A lower bound worked in full for the nitrite ion (NO₂⁻) with N–O1 at 1.5 Å, (4e, 4o)

The model geometry is C2v, with these bond lengths in Å: each N–O 1.25. Angle: O1–N–O2 117°. From there N–O1 is set to 1.5 Å, the pieces moving rigidly. H is the Coulomb Hamiltonian of 4 electrons in the 4 natural orbitals of a ¹A′ CASSCF/def2-SVP solution, with 10 inner orbitals (9 a′, 1 a″) kept full.

Orbitals (Cs labels; main atomic weights):
1 (a′): σ(N–O1); O1 2p 55%, N 2p 39%
2 (a″): π(N–O1); O1 2p 74%, N 2p 19%
3 (a″): π*(N–O); N 2p 52%, O1 2p 25%
4 (a′): σ*(N–O1); N 2p 42%, O1 2p 38%

With E_pq = Σ_σ a†_pσ a_qσ, and leaving out the constant energy of the nuclei and inner orbitals, H = Σ h_pq E_pq + ½ Σ (pq|rs)(E_pq E_rs − δ_qr E_ps). The integrals below, rounded to whole millihartrees (mEh), define this finite model, whose lower bounds say nothing about the continuum. Those not related to them by permutation symmetry are zero.
h₁₁ = −1965, h₂₂ = −1766, h₃₃ = −1361, h₄₄ = −1475, h₁₄ = −258, h₂₃ = 318
(11|11) = 620, (22|22) = 571, (33|33) = 526, (44|44) = 714, (11|22) = 527, (11|33) = 503, (11|44) = 649, (22|33) = 491, (22|44) = 552, (33|44) = 550
(12|12) = 26, (13|13) = 16, (14|14) = 216, (23|23) = 175, (24|24) = 24, (34|34) = 30
(11|14) = 53, (11|23) = −72, (12|13) = −3, (12|24) = 11, (12|34) = −23, (13|24) = −16, (13|34) = −3, (14|22) = 112, (14|23) = −158, (14|33) = −2, (14|44) = 38, (22|23) = −146, (23|33) = −26, (23|44) = −68, (24|34) = −4

Enclose its lowest singlet energy E by a trial state and a certificate short enough to check.

Energy bounds are rounded outwards (lower ones down, upper ones up), and floors on eigenvalues and the certificate's constant are rounded down. Gaps come from the printed energies.

The determinant Φ with occupations |2200⟩ has E₀ = 2h₁₁ + 2h₂₂ + (11|11) + (22|22) + 4(11|22) − 2(12|12) = −4215. These orthogonal functions have its spin:
E₃₂E₄₁Φ, with squared norm 4 and coupling to Φ −2(13|24) + 4(14|23) = −600
E₄₁²Φ/2, with coupling to Φ (14|14) = 216, lies −2h₁₁ + 2h₄₄ − (11|11) + (44|44) − 4(11|22) + 4(22|44) + 2(12|12) − 2(24|24) = 1178 above it
E₃₂²Φ/2, with coupling to Φ (23|23) = 175
E₃₁²E₄₂²Φ/4, with coupling to Φ 0
On Φ and these, H − E₀ has the lower triangle [0; −600, 5052; 216, −586, 1178; 175, −586, 0, 689; 0, −600, 175, 216, 1923]. The coefficients 1, 0.08, −0.14, −0.17, 0.05 give E ≤ −4215 − 117.6952/1.0766 ≤ −4324.32. Full CI, which is numerically exact, gives E ≤ −4330.479, so the correlation energy E₀ − E is 115.479 mEh.

On 4 electrons, H is a sum over pairs of K = (h + h′)/3 + v, where h and h′ act on the pair's two electrons and v is their repulsion. A singlet has on average 3 singlet and 3 triplet pairs. Each costs at least K's lowest eigenvalue for its spin (the D condition). The normalized pair 11 has 2×(−1965)/3 + 620 = −690.0, and 12 has (−1965 − 1766)/3 + 527 ± 26. Here are K's blocks, as rounded lower triangles, each with a floor on its eigenvalues that was proved by exact elimination.
Singlet 11, 14, 22, 23, 33, 44: [−690.0; −46.7, −281.7; 26.0, 15.6, −606.3; −4.2, −39.0, −56.6, −376.3; 16.0, −4.2, 175.0, 113.1, −381.3; 216.0, −67.9, 24.0, −5.7, 30.0, −269.3] ≥ −784.1
Singlet 12, 13, 24, 34: [−690.7; 31.0, −589.7; 37.0, −181.0, −504.3; −174.0, −91.0, 34.0, −365.3] ≥ −782.8
Triplet 12, 13, 24, 34: [−742.7; 37.0, −621.7; −15.0, 135.0, −552.3; 142.0, 85.0, 42.0, −425.3] ≥ −804.1
Triplet 14, 23: [−713.7; −7.0, −726.3] ≥ −729.5
So E ≥ −3×784.1 − 3×804.1 = −4764.6, a gap of 376% of the correlation energy.

Holes give the Q condition. The full shell has the Fock elements F₁₁ = −1965 + 620 + 2×527 − 26 + 2×503 − 16 + 2×649 − 216 = 1755, F₂₂ = −1766 + 571 + 2×527 − 26 + 2×491 − 175 + 2×552 − 24 = 1720, F₃₃ = −1361 + 526 + 2×503 − 16 + 2×491 − 175 + 2×550 − 30 = 2032, F₄₄ = −1475 + 714 + 2×649 − 216 + 2×552 − 24 + 2×550 − 30 = 2471, F₁₄ = 45 and F₂₃ = −127, and the energy tr(h + F) = 1411. Its 4 holes have −F for h and the same repulsion, and form 3 singlet and 3 triplet pairs.
Singlet 11, 14, 22, 23, 33, 44: [−550.0; 53.7, −543.7; 26.0, 15.6, −575.7; −4.2, −39.0, −146.6, −584.7; 16.0, −4.2, 175.0, 23.1, −828.7; 216.0, 32.5, 24.0, −5.7, 30.0, −933.3] ≥ −1033.1
Singlet 12, 13, 24, 34: [−605.3; −32.7, −743.3; 108.0, −181.0, −821.0; −174.0, −20.0, −29.7, −921.0] ≥ −1002.6
Triplet 12, 13, 24, 34: [−657.3; −26.7, −775.3; −86.0, 135.0, −869.0; 142.0, 14.0, −21.7, −981.0] ≥ −1036.5
Triplet 14, 23: [−975.7; −7.0, −934.7] ≥ −976.9
So E ≥ 1411 − 3×1033.1 − 3×1036.5 = −4797.8, a gap of 405%.

Subtracting squares first does better. Let γ_pq = ⟨E_pq⟩ and Γ_pq,rs = Σ_στ ⟨a†_pσ a†_qτ a_sτ a_rσ⟩ = Γ_qp,sr = Γ_rs,pq in a real state, so that ⟨H⟩ = Σ h_pq γ_pq + ½ Σ (pr|qs) Γ_pq,rs. ‖B‖² is ⟨B†B⟩ summed over any spin components, P†_pq = a†_p↑a†_q↓ + a†_q↑a†_p↓ (one term if p = q), and T†_pq creates a normalized triplet pair.
s₁ = ‖E₂₃ − 0.9E₁₄ + 0.43E₃₂ − 0.33E₄₁‖² = 0.1089γ₁₁ + 0.1849γ₂₂ + γ₃₃ + 0.81γ₄₄ + 0.9189Γ₁₄,₄₁ + 1.1849Γ₂₃,₃₂ + 0.594Γ₁₁,₄₄ − 1.434Γ₁₂,₄₃ − 2.0838Γ₁₃,₄₂ + 0.86Γ₂₂,₃₃
s₂ = ‖T†₁₄‖² = 3 − 1.5γ₁₁ − 1.5γ₄₄ + 0.5Γ₁₄,₁₄ − 0.5Γ₁₄,₄₁
s₃ = ‖P†₂₂ − 0.52P†₂₃ + 0.13P†₁₄ + 0.11P†₃₃‖² = 1.5867 − 0.0169γ₁₁ − 1.2704γ₂₂ − 0.2825γ₃₃ − 0.0169γ₄₄ + 1.1544γ₂₃ + 0.0169Γ₁₄,₁₄ + 0.0169Γ₁₄,₄₁ + 0.5Γ₂₂,₂₂ + 0.2704Γ₂₃,₂₃ + 0.2704Γ₂₃,₃₂ + 0.00605Γ₃₃,₃₃ + 0.26Γ₁₄,₂₂ − 0.1352Γ₁₄,₂₃ − 0.1352Γ₁₄,₃₂ + 0.0286Γ₁₄,₃₃ − 1.04Γ₂₂,₂₃ + 0.11Γ₂₂,₃₃ − 0.1144Γ₂₃,₃₃
s₄ = ‖P†₁₂ − 0.26P†₁₃ − 0.16P†₃₄‖² = 2.1864 − 1.0676γ₁₁ − γ₂₂ − 0.0932γ₃₃ − 0.0256γ₄₄ − 0.0832γ₁₄ + 0.52γ₂₃ + Γ₁₂,₁₂ + Γ₁₂,₂₁ + 0.0676Γ₁₃,₁₃ + 0.0676Γ₁₃,₃₁ + 0.0256Γ₃₄,₃₄ + 0.0256Γ₃₄,₄₃ − 0.52Γ₁₂,₁₃ − 0.52Γ₁₂,₃₁ − 0.32Γ₁₂,₃₄ − 0.32Γ₁₂,₄₃ + 0.0832Γ₁₃,₃₄ + 0.0832Γ₁₃,₄₃
s₅ = ‖E₁₄ − 0.35E₃₃ − 0.19E₃₂ + 0.17E₄₁‖² = 0.0289γ₁₁ + 0.0361γ₂₂ + 0.1225γ₃₃ + γ₄₄ + 0.133γ₂₃ + 1.0289Γ₁₄,₄₁ + 0.0361Γ₂₃,₃₂ + 0.1225Γ₃₃,₃₃ + 0.34Γ₁₁,₄₄ − 0.38Γ₁₂,₄₃ − 0.0646Γ₁₃,₄₂ − 0.819Γ₁₃,₄₃ + 0.133Γ₂₃,₃₃
s₆ = ‖P†₂₂ + 0.51P†₁₁ + 0.3P†₃₃ + 0.13P†₄₄‖² = 1.367 − 0.2601γ₁₁ − γ₂₂ − 0.09γ₃₃ − 0.0169γ₄₄ + 0.13005Γ₁₁,₁₁ + 0.5Γ₂₂,₂₂ + 0.045Γ₃₃,₃₃ + 0.00845Γ₄₄,₄₄ + 0.51Γ₁₁,₂₂ + 0.153Γ₁₁,₃₃ + 0.0663Γ₁₁,₄₄ + 0.3Γ₂₂,₃₃ + 0.13Γ₂₂,₄₄ + 0.039Γ₃₃,₄₄
s₇ = ‖P†₁₁ − 0.32P†₁₄ + 0.2P†₄₄ − 0.04P†₂₃‖² = 1.248 − 1.1024γ₁₁ − 0.0016γ₂₂ − 0.0016γ₃₃ − 0.1424γ₄₄ + 0.768γ₁₄ + 0.5Γ₁₁,₁₁ + 0.1024Γ₁₄,₁₄ + 0.1024Γ₁₄,₄₁ + 0.0016Γ₂₃,₂₃ + 0.0016Γ₂₃,₃₂ + 0.02Γ₄₄,₄₄ − 0.64Γ₁₁,₁₄ − 0.08Γ₁₁,₂₃ + 0.2Γ₁₁,₄₄ + 0.0256Γ₁₄,₂₃ + 0.0256Γ₁₄,₃₂ − 0.128Γ₁₄,₄₄ − 0.016Γ₂₃,₄₄
s₈ = ‖E₁₂ − 0.58E₄₃ + 0.33E₁₃ − 0.24E₂₄‖² = γ₂₂ + 0.4453γ₃₃ + 0.0576γ₄₄ + 0.66γ₂₃ + Γ₁₂,₂₁ + 0.1089Γ₁₃,₃₁ + 0.0576Γ₂₄,₄₂ + 0.3364Γ₃₄,₄₃ + 0.66Γ₁₂,₃₁ − 1.16Γ₁₃,₂₄ − 0.3828Γ₁₃,₃₄ − 0.48Γ₁₄,₂₂ − 0.1584Γ₁₄,₃₂ + 0.2784Γ₂₃,₄₄
s₉ = ‖E₁₃ + 0.47E₄₃ − 0.28E₂₄ − 0.13E₁₂‖² = 0.0169γ₂₂ + 1.2209γ₃₃ + 0.0784γ₄₄ − 0.26γ₂₃ + 0.0169Γ₁₂,₂₁ + Γ₁₃,₃₁ + 0.0784Γ₂₄,₄₂ + 0.2209Γ₃₄,₄₃ − 0.26Γ₁₂,₃₁ − 0.1222Γ₁₃,₂₄ + 0.94Γ₁₃,₃₄ + 0.0728Γ₁₄,₂₂ − 0.56Γ₁₄,₃₂ − 0.2632Γ₂₃,₄₄

In ⟨H⟩ − 147.8s₁ − 43.7s₂ − 167s₃ − 44.7s₄ − 188.2s₅ − 44s₆ − 120s₇ − 38s₈ − 59s₉, these coefficients change:
constant: −3×43.7 − 1.5867×167 − 2.1864×44.7 − 1.367×44 − 1.248×120 ≥ −703.72
γ₁₁: −1965 − 0.1089×147.8 + 1.5×43.7 + 0.0169×167 + 1.0676×44.7 − 0.0289×188.2 + 0.2601×44 + 1.1024×120 ≈ −1726.71
γ₂₂: −1766 − 0.1849×147.8 + 1.2704×167 + 44.7 − 0.0361×188.2 + 44 + 0.0016×120 − 38 − 0.0169×59 ≈ −1538.07
γ₃₃: −1361 − 147.8 + 0.2825×167 + 0.0932×44.7 − 0.1225×188.2 + 0.09×44 + 0.0016×120 − 0.4453×38 − 1.2209×59 ≈ −1565.31
γ₄₄: −1475 − 0.81×147.8 + 1.5×43.7 + 0.0169×167 + 0.0256×44.7 − 188.2 + 0.0169×44 + 0.1424×120 − 0.0576×38 − 0.0784×59 ≈ −1702.38
γ₁₄: −516 + 0.0832×44.7 − 0.768×120 ≈ −604.44
γ₂₃: 636 − 1.1544×167 − 0.52×44.7 − 0.133×188.2 − 0.66×38 + 0.26×59 ≈ 385.2
Γ₁₁,₁₁: 310 − 0.13005×44 − 0.5×120 ≈ 244.28
Γ₁₂,₁₂: 527 − 44.7 = 482.3
Γ₁₂,₂₁: 26 − 44.7 − 38 − 0.0169×59 ≈ −57.7
Γ₁₃,₁₃: 503 − 0.0676×44.7 ≈ 499.98
Γ₁₃,₃₁: 16 − 0.0676×44.7 − 0.1089×38 − 59 ≈ −50.16
Γ₁₄,₁₄: 649 − 0.5×43.7 − 0.0169×167 − 0.1024×120 ≈ 612.04
Γ₁₄,₄₁: 216 − 0.9189×147.8 + 0.5×43.7 − 0.0169×167 − 1.0289×188.2 − 0.1024×120 ≈ −106.71
Γ₂₂,₂₂: 285.5 − 0.5×167 − 0.5×44 = 180
Γ₂₃,₂₃: 491 − 0.2704×167 − 0.0016×120 ≈ 445.65
Γ₂₃,₃₂: 175 − 1.1849×147.8 − 0.2704×167 − 0.0361×188.2 − 0.0016×120 ≈ −52.27
Γ₂₄,₄₂: 24 − 0.0576×38 − 0.0784×59 ≈ 17.19
Γ₃₃,₃₃: 263 − 0.00605×167 − 0.1225×188.2 − 0.045×44 ≈ 236.96
Γ₃₄,₃₄: 550 − 0.0256×44.7 ≈ 548.86
Γ₃₄,₄₃: 30 − 0.0256×44.7 − 0.3364×38 − 0.2209×59 ≈ 3.04
Γ₄₄,₄₄: 357 − 0.00845×44 − 0.02×120 ≈ 354.23
Γ₁₁,₁₄: 106 + 0.64×120 = 182.8
Γ₁₁,₂₂: 26 − 0.51×44 = 3.56
Γ₁₁,₂₃: −6 + 0.08×120 = 3.6
Γ₁₁,₃₃: 16 − 0.153×44 ≈ 9.27
Γ₁₁,₄₄: 216 − 0.594×147.8 − 0.34×188.2 − 0.0663×44 − 0.2×120 ≈ 37.3
Γ₁₂,₁₃: −144 + 0.52×44.7 ≈ −120.76
Γ₁₂,₃₁: −6 + 0.52×44.7 − 0.66×38 + 0.26×59 ≈ 7.5
Γ₁₂,₃₄: −32 + 0.32×44.7 ≈ −17.7
Γ₁₂,₄₃: −316 + 1.434×147.8 + 0.32×44.7 + 0.38×188.2 ≈ −18.23
Γ₁₃,₂₄: −46 + 1.16×38 + 0.1222×59 ≈ 5.29
Γ₁₃,₃₄: −6 − 0.0832×44.7 + 0.3828×38 − 0.94×59 ≈ −50.63
Γ₁₃,₄₂: −316 + 2.0838×147.8 + 0.0646×188.2 ≈ 4.14
Γ₁₃,₄₃: −4 − 0.0832×44.7 + 0.819×188.2 ≈ 146.42
Γ₁₄,₂₂: 22 − 0.26×167 + 0.48×38 − 0.0728×59 ≈ −7.48
Γ₁₄,₂₃: −46 + 0.1352×167 − 0.0256×120 ≈ −26.49
Γ₁₄,₃₂: −32 + 0.1352×167 − 0.0256×120 + 0.1584×38 + 0.56×59 ≈ 26.57
Γ₁₄,₃₃: −6 − 0.0286×167 ≈ −10.78
Γ₁₄,₄₄: 76 + 0.128×120 = 91.36
Γ₂₂,₂₃: −292 + 1.04×167 = −118.32
Γ₂₂,₃₃: 175 − 0.86×147.8 − 0.11×167 − 0.3×44 ≈ 16.32
Γ₂₂,₄₄: 24 − 0.13×44 = 18.28
Γ₂₃,₃₃: −52 + 0.1144×167 − 0.133×188.2 ≈ −57.93
Γ₂₃,₄₄: −8 + 0.016×120 − 0.2784×38 + 0.2632×59 ≈ −1.13
Γ₃₃,₄₄: 30 − 0.039×44 ≈ 28.28
Sharing each, unrounded, among its equal moments gives new integrals, and a new K.
Singlet 11, 14, 22, 23, 33, 44: [−662.58; −13.21, −637.70; 3.56, −5.29, −665.38; 2.55, 0.04, 7.13, −641.08; 9.27, −7.62, 16.32, 49.83, −569.63; 37.30, −77.87, 18.28, −0.80, 28.28, −426.47] ≥ −668.97
Singlet 12, 13, 24, 34: [−663.66; 7.57, −647.52; 22.26, 4.72, −510.97; −17.97, −52.85, −7.80, −537.34] ≥ −669.04
Triplet 12, 13, 24, 34: [−548.26; 0.07, −547.20; −0.26, 0.57, −545.34; 0.27, 2.22, 0.20, −543.42] ≥ −548.31
Triplet 14, 23: [−424.28; −26.53, −536.54] ≥ −542.50
So E ≥ −703.72 − 3×669.04 − 3×548.31 = −4355.77, a gap of 22%, and with the short trial state −4355.77 ≤ E ≤ −4324.32.

What each square buys, with the weights optimized afresh each time:
square | E ≥ with those up to it | E ≥ with all but it
s₁ | −4558 | −4630
s₂ | −4541 | −4399.1
s₃ | −4471.4 | −4491.0
s₄ | −4450.4 | −4422.9
s₅ | −4421.9 | −4430.4
s₆ | −4403.8 | −4395.2
s₇ | −4391.2 | −4392.9
s₈ | −4383.0 | −4391.1
s₉ | −4355.4 | −4383.0

A semidefinite program over all squares of aa, a†a† and a†a (DQG) certifies −4335.89 (a gap of 4.7%, in 0.04 s). Adding T1 and T2′, the sums of two squares of cubic operators whose three-electron terms cancel, gives −4331.779 (a gap of 1.1%, in 0.1 s).